Electrons at fillings 1/9, 1/3 and 1/2 of bilayer graphene's N = 2 Landau level, with Yukawa repulsion

Spin-polarized electrons on the infinite plane are confined to bilayer graphene's N = 2 Landau level, with ν particles per flux quantum. Lengths are in magnetic lengths ℓ, and energies in e²/ℓ. The pair potential is v(r) = exp(−1.5r)/r, with transform v̂(k) = 2π/√(k² + 2.25). The level's form factor is F = 1 − (1/2)x + (1/16)x², with x = k². We bound ε, the least interaction energy per particle less the uniform mean field, in this projected model.

Bounds are rounded outwards: lower ones and their terms down, and upper ones (the trial states' energies) up. Gaps and percentages come from the printed numbers.

The guiding centres Rⱼ have a structure factor s = ⟨|Σⱼ exp(ik·Rⱼ)|²⟩/N ≥ 0, averaged over angles and without the mean density's peak. Write x = k² and [f] = ∫s f exp(−x/2) dx. A particle has on average aₘ = 2ν − 2(−1)ᵐ + [Lₘ] ≥ 0 partners of relative angular momentum m, with Laguerre's Lₘ(x). The statistics make aₘ = 0 for even m. With U = (1 − (1/2)x + (1/16)x²)² v̂/(4π), ε = ε₀ + [U]/2, where ε₀ = −½∫U exp(−x/2) dx = −0.1157548, rounded down. Since s ≥ 0, any W ≤ U has [W] ≤ [U]. A certificate is a W whose moment the constraints bound from below. Interval arithmetic proves each inequality for all x > 0.

Those are the pair constraints. For three-fermion operators O, ⟨O†O + OO†⟩ ≥ 0 gives matrix conditions on the same unknowns. T2 is for a pair with odd m and a hole with angular momentum j about it, up to some m + j. Its diagonal is aₘ/4 + [ψ] ≥ 1, where ψ = 2(i!/(i + l)!) xˡ Lᵢ⁽ˡ⁾(x)² exp(−x/2), i = min(m, j) and l = |m − j|. T1 is for three particles, up to some total angular momentum, and starts with 3a₁ + a₃ ≥ 16 − 16/(3ν).

ν = 1/9.
W = 0.1337L₀ + 0.0768L₁ + 0.0494L₂ + 0.0132L₃ + 0.0176L₄ + 0.0036L₅ = 0.2943 − 0.3036x + 0.2306x²/2 − 0.1196x³/6 + 0.0356x⁴/24 − 0.0036x⁵/120 ≤ U

x | 0.5 | 1.1 | 2 | 4.9 | 7 | 12.9
U | 0.1767 | 0.0755 | 0.0152 | 0.0005 | 0.0520 | 3.148
W | 0.1689 | 0.0754 | 0.0116 | 0.0002 | 0.0389 | 3.134

So [W] = 0.2142 − 0.5886ν + 0.0768a₁ + 0.0132a₃ + 0.0036a₅, and ε ≥ −0.1157548 + 0.0744000 = −0.0413548.

ν = 1/3.
W = 0.0766L₀ + 0.0401L₁ + 0.027L₂ + 0.0111L₄ + 0.0009L₅ = 0.1557 − 0.143x + 0.1026x²/2 − 0.0534x³/6 + 0.0156x⁴/24 − 0.0009x⁵/120 ≤ U

x | 0.5 | 1 | 2.4 | 4 | 7.6 | 10 | 15 | 21.8
U | 0.1767 | 0.0878 | 0.0059 | 0 | 0.1045 | 0.7232 | 6.885 | 39.98
W | 0.0960 | 0.0557 | 0.0059 | −0.0064 | 0.1035 | 0.7057 | 6.727 | 39.09

So [W] = 0.1474 − 0.3114ν + 0.0401a₁ + 0.0009a₅, and ε ≥ −0.11576 + 0.02180 = −0.09396.

ν = 1/2. Use T2 for m = 1 and j = 4, with ψ = (1/12)x³(4 − x)² exp(−x/2). The optimum with pair constraints alone violates it, with a₁/4 + [ψ] = 0.529.
W = 0.1129L₀ + 0.07765L₁ + 0.0394L₂ + 0.0241L₃ + 0.0197L₄ − 0.0015L₆ + 0.0214ψ = 0.27225 − 0.29855x + 0.2074x²/2 − 0.0729x³/6 − 0.0028x⁴/24 + 0.009x⁵/120 − 0.0015x⁶/720 + 0.0214ψ ≤ U

x | 0.5 | 1 | 2.4 | 5 | 7 | 10 | 18.9
U | 0.1767 | 0.0878 | 0.0059 | 0.0007 | 0.0520 | 0.7232 | 20.93
W | 0.1495 | 0.0749 | 0.0058 | 0.0005 | −0.0022 | 0.1893 | 20.88

So [W] ≥ 0.01518 + 0.0214(a₁/4 + [ψ] − 1) + 0.0241(3a₁ + a₃ − 16/3), and ε ≥ −0.11576 + 0.00759 = −0.10817.

Upper bounds come from Hartree–Fock states. Uniform occupation gives νε₀, and each density wave adds its direct energy less its exchange. Laughlin's 1/p state has aₘ = 0 for m < p, so its energy is at most the largest that the constraints then allow. Four crystals that converged poorly are left out.

State | ν = 1/9 | ν = 1/3 | ν = 1/2
uniform occupation | −0.012861 | −0.0385 | −0.0578
stripes | −0.032950 (period 5.3) | −0.0702 (period 4.1) | −0.0843 (period 3.9)
triangular Wigner crystal | −0.036834 | −0.0791 | −0.0874
Laughlin fluid | −0.035975 (1/9) | −0.0778 (1/3) | –
triangular crystal of 2-particle bubbles | – | −0.0596 | −0.0823
triangular crystal of 3-particle bubbles | – | – | −0.0749
domains of Laughlin's 1/3 and 2/3 | – | – | −0.0719

Optimized lower bounds follow, first from the pair constraints up to a given m, and last with one group of them left out.

Constraints | ν = 1/9 | ν = 1/3 | ν = 1/2 | Time
s ≥ 0 alone | −0.115755 | −0.1158 | −0.1158 | –
m ≤ 1 | −0.108080 | −0.1152 | −0.1158 | 0.02 s
m ≤ 3 | −0.074902 | −0.1067 | −0.1158 | 0.05 s
m ≤ 5 | −0.041164 | −0.0937 | −0.1158 | 0.03 s
m ≤ 7 | −0.037890 | −0.0927 | −0.1137 | 0.04 s
m ≤ 11 | −0.037041 | −0.0925 | −0.1136 | 0.05 s
m ≤ 15 | −0.036997 | −0.0922 | −0.1136 | 0.08 s
m ≤ 19 | −0.036997 | −0.0922 | −0.1136 | 0.1 s
pairs and T1 to 15 | −0.036997 | −0.0922 | −0.1059 | 0.2 s
pairs and T2 to 4 | −0.036997 | −0.0922 | −0.1132 | 0.1 s
pairs and T2 to 10 | −0.036997 | −0.0915 | −0.1020 | 0.2 s
pairs and T1 to 15 and T2 to 16 | −0.036995 | −0.0896 | −0.1013 | 1.1 s
m ≤ 19 without the statistics' zeros | −0.036997 | −0.0933 | −0.1138 | –
m ≤ 19 without aₘ ≥ 0 | −0.111901 | −0.1129 | −0.1136 | –

With gaps relative to the best trial state's gain over uniform occupation:
At ν = 1/9, −0.036995 ≤ ε ≤ −0.036834 (0.67%); T1 and T2 close 1.2% of the gap that pairs leave.
At ν = 1/3, −0.0896 ≤ ε ≤ −0.0791 (26%); T1 and T2 close 20% of the gap that pairs leave.
At ν = 1/2, −0.1013 ≤ ε ≤ −0.0874 (47%); T1 and T2 close 47% of the gap that pairs leave.

The first amplitudes at the relaxations' optima are uncertified, and 0 means under 0.0005.

m | 1 | 3 | 5 | 7
pseudopotential Vₘ | 0.0829 | 0.0174 | 0.00651 | 0.00137
ν = 1/9: aₘ with pair constraints | 0 | 0 | 0 | 0
with T1 and T2 | 0 | 0 | 0 | 0
in the best trial state | 0 | 0.0006 | 0.01 | 0.06
ν = 1/3: aₘ with pair constraints | 0 | 1.53 | 0.65 | 5.18
with T1 and T2 | 0 | 1.58 | 1.90 | 1.77
in the best trial state | 0.28 | 1.40 | 2.08 | 1.52
ν = 1/2: aₘ with pair constraints | 0.17 | 4.70 | 1.36 | 0
with T1 and T2 | 0.71 | 3.20 | 2.03 | 1.27
in the best trial state | 1.17 | 2.58 | 1.99 | 1.50